Bounds on the spin states of a ligand-centred triangle of three spin-1 ions, with an extra electron

The cluster has eight orbitals and 11 electrons, with model parameters in eV:
- ions A, B and C: orbitals d₁ and d₂ at ε = −2.8; U = 4, J = 0.6
- ligand L: orbitals x and y at ε = −6; U = 4, J = 1.2
Each atom has Σ εᵢnᵢ + U Σ nᵢ↑nᵢ↓, plus Kanamori's (U − 5J/2)nᵢnⱼ − 2J Sᵢ·Sⱼ + J(c†ᵢ↑c†ᵢ↓cⱼ↓cⱼ↑ + h.c.) for each pair of its orbitals. The hopping −t Σσ (c†ᵢσ cⱼσ + h.c.) has t = 1.5 for A(d₁)–L(x); t = −0.75 for B(d₁)–L(x) and C(d₁)–L(x); t = 1.3 for B(d₁)–L(y); t = −1.3 for C(d₁)–L(y).

E(S) is this finite model's lowest energy with total spin S, measured from −18.2 eV, the rounded minimum without hopping. Which spin is lowest, and how much of the Hilbert space does a proof need?

Bounds are rounded outwards (lower ones down, upper ones up, after a tiny safety margin that can shift even round values). Unless stated otherwise, differences and percentages come from the printed numbers.

Write n(s) for an atom with n electrons and spin s. The atomic multiplets used below are
- A, B and C: 1(1/2) at −2.8; 2(1) at −3.4; 2(0) at −2.2 and −1; 3(1/2) at 0.6; 4(0) at 6.8
- L: 2(1) at −11.6; 2(0) at −9.2; 3(1/2) at −12; 4(0) at −12

Sort the states of spin S into classes by the multiplet on each atom, merging classes that differ by a symmetry of the bond pattern. If a state's parts have lengths xₖ, then ⟨H⟩ ≥ Σ fₖxₖ² − 2Σ τₖₗxₖxₗ, where fₖ is class k's atomic energy and τₖₗ, for l < k, is the norm of the hopping between two classes. So this comparison matrix's lowest eigenvalue bounds E(S) from below. H also conserves the parity of the electron count in each of {A(d₁), B(d₁), C(d₁), L(x), L(y)}, A(d₂), B(d₂) and C(d₂), so each parity sector can have its own matrix, and E(S) is at least the least of their bounds. Numerically a lowest state lies in (odd, odd, even, odd) for S = 1/2, (odd, odd, odd, even) for S = 3/2 and (even, odd, odd, odd) for S = 5/2. There the matrix has 25 classes for S = 1/2, 19 classes for S = 3/2 and three classes for S = 5/2, of which the table lists the main ones.

class | A B C L | f | τ to earlier rows, S = 1/2 | τ to earlier rows, S = 3/2 | τ to earlier rows, S = 5/2 | x² at the bound, S = 3/2 | true weight
1 | 3(1/2) 2(1) 2(1) 4(0) | 0 | – | – | – | 0.313 | 0.667
2 | 3(1/2) 2(1) 2(0) 4(0) | 1.2 | – | – | no such state | 0.146 | 0.052
3 | 3(1/2) 2(0) 2(0) 4(0) | 2.4 | – | no such state | no such state | – | –
4 | 3(1/2) 2(1) 2(0) 4(0) | 2.4 | – | – | no such state | 0.043 | 0.019
5 | 3(1/2) 2(0) 2(0) 4(0) | 3.6 | – | no such state | no such state | – | –
6 | 3(1/2) 3(1/2) 2(1) 3(1/2) | 4 | 2.12 to 1, 1.68 to 2, 1.50 to 4 | 2.12 to 1, 1.68 to 2, 1.50 to 4 | 2.60 to 1 | 0.302 | 0.193
7 | 3(1/2) 3(1/2) 1(1/2) 4(0) | 4.6 | 1.84 to 6 | 1.84 to 6 | no such state | 0.039 | 0.0003
8 | 3(1/2) 3(1/2) 2(0) 3(1/2) | 5.2 | 1.68 to 2, 2.37 to 3, 1.50 to 5, 1.06 to 7 | 1.84 to 2, 1.06 to 7 | no such state | 0.037 | 0.008
9 | 4(0) 2(1) 2(1) 3(1/2) | 6.2 | 1.50 to 1 | 1.50 to 1 | no such state | 0.025 | 0.036
10 | 3(1/2) 3(1/2) 2(0) 3(1/2) | 6.4 | 1.68 to 4, 1.68 to 5, 1.06 to 7 | 1.84 to 4, 1.06 to 7 | no such state | 0.011 | 0.003
11 | 4(0) 2(1) 2(0) 3(1/2) | 7.4 | 1.50 to 2 | 1.50 to 2 | no such state | 0.009 | 0.0002
12 | 3(1/2) 3(1/2) 3(1/2) 2(1) | 8.4 | 1.84 to 6, 2.12 to 8, 1.30 to 10 | 2.12 to 6, 1.68 to 8, 1.30 to 10 | 2.60 to 6 | 0.024 | 0.012
13 | 4(0) 3(1/2) 2(1) 2(1) | 10.6 | 1.50 to 6, 1.66 to 9, 1.30 to 11 | 1.50 to 6, 1.75 to 9, 1.30 to 11 | no such state | 0.011 | 0.002
14 | 3(1/2) 3(1/2) 3(1/2) 2(0) | 10.8 | 1.84 to 6, 1.30 to 8, 0.750 to 10 | 1.84 to 6, 1.30 to 8, 0.750 to 10 | no such state | 0.011 | 0.0005
the rest | … | … | … | … | … | 0.029 | 0.007

With their entries unrounded, the whole matrices' lowest eigenvalues are at least −2.612, −2.510 and −1.426. Next, keep all states below a cut in f. Alone they give an upper bound. Keeping their coupling to the rest, whose own block is replaced by floors from its comparison matrix, gives a lower bound. For S = 3/2 the cuts keep 12, 48, 192, 300 and 468 of 504 states. The last row is a verified diagonalization, and the others took 6.2 s in all.

method | E(1/2) | E(3/2) | E(5/2)
classes by charge alone | ≥ −2.960 | ≥ −2.533 | ≥ −1.757
classes by multiplet | ≥ −3.322 | ≥ −3.176 | ≥ −1.757
classes by multiplet and parity | ≥ −2.612 | ≥ −2.510 | ≥ −1.426
cut at 1 eV | [−2.612, 0.001] | [−2.510, 0.001] | [−1.426, 0.001]
cut at 3 eV | [−2.612, 0.001] | [−2.510, 0.001] | [−1.426, 0.001]
cut at 6 eV | [−1.764, −1.133] | [−1.720, −1.211] | [−1.426, −1.279]
cut at 10 eV | [−1.439, −1.293] | [−1.448, −1.334] | [−1.426, −1.425]
cut at 16 eV | [−1.426, −1.418] | [−1.438, −1.429] | [−1.426, −1.425]
all states | [−1.4251, −1.4250] | [−1.4371, −1.4370] | [−1.4257, −1.4256]

For S = 3/2 the multiplet bound in the sector shown misses the last row's upper end by 1.073 eV, or 75% of |E(3/2)|, which measures the gain from hopping. Making the true state's couplings between classes all negative accounts for 0.2% of the unrounded slack; that part is interference around loops of classes. Finer classes needn't help: for S = 1/2 and 3/2, splitting the charge classes by multiplet lowers the bound. The ground state is a quartet, and the sextet is 11.3 to 11.5 meV higher. Given its upper bound, the rows down to the cut at 16 eV already exclude the other spins shown. Comparing the bounds by multiplet and parity with each other would wrongly favour S = 1/2.

With every hopping scaled, the bound by multiplet and parity and a numerical eigenvector give these brackets.

factor | E(1/2) | E(3/2) | E(5/2) | width/|E(3/2)|
0.25 | [−0.0983, −0.0927] | [−0.1015, −0.0956] | [−0.10413, −0.10412] | 6.2%
0.5 | [−0.465, −0.367] | [−0.468, −0.371] | [−0.40120, −0.40119] | 26%
1.5 | [−5.952, −3.205] | [−5.564, −3.133] | [−2.79516, −2.79515] | 78%
2 | [−10.185, −5.928] | [−8.969, −5.220] | [−4.34258, −4.34257] | 72%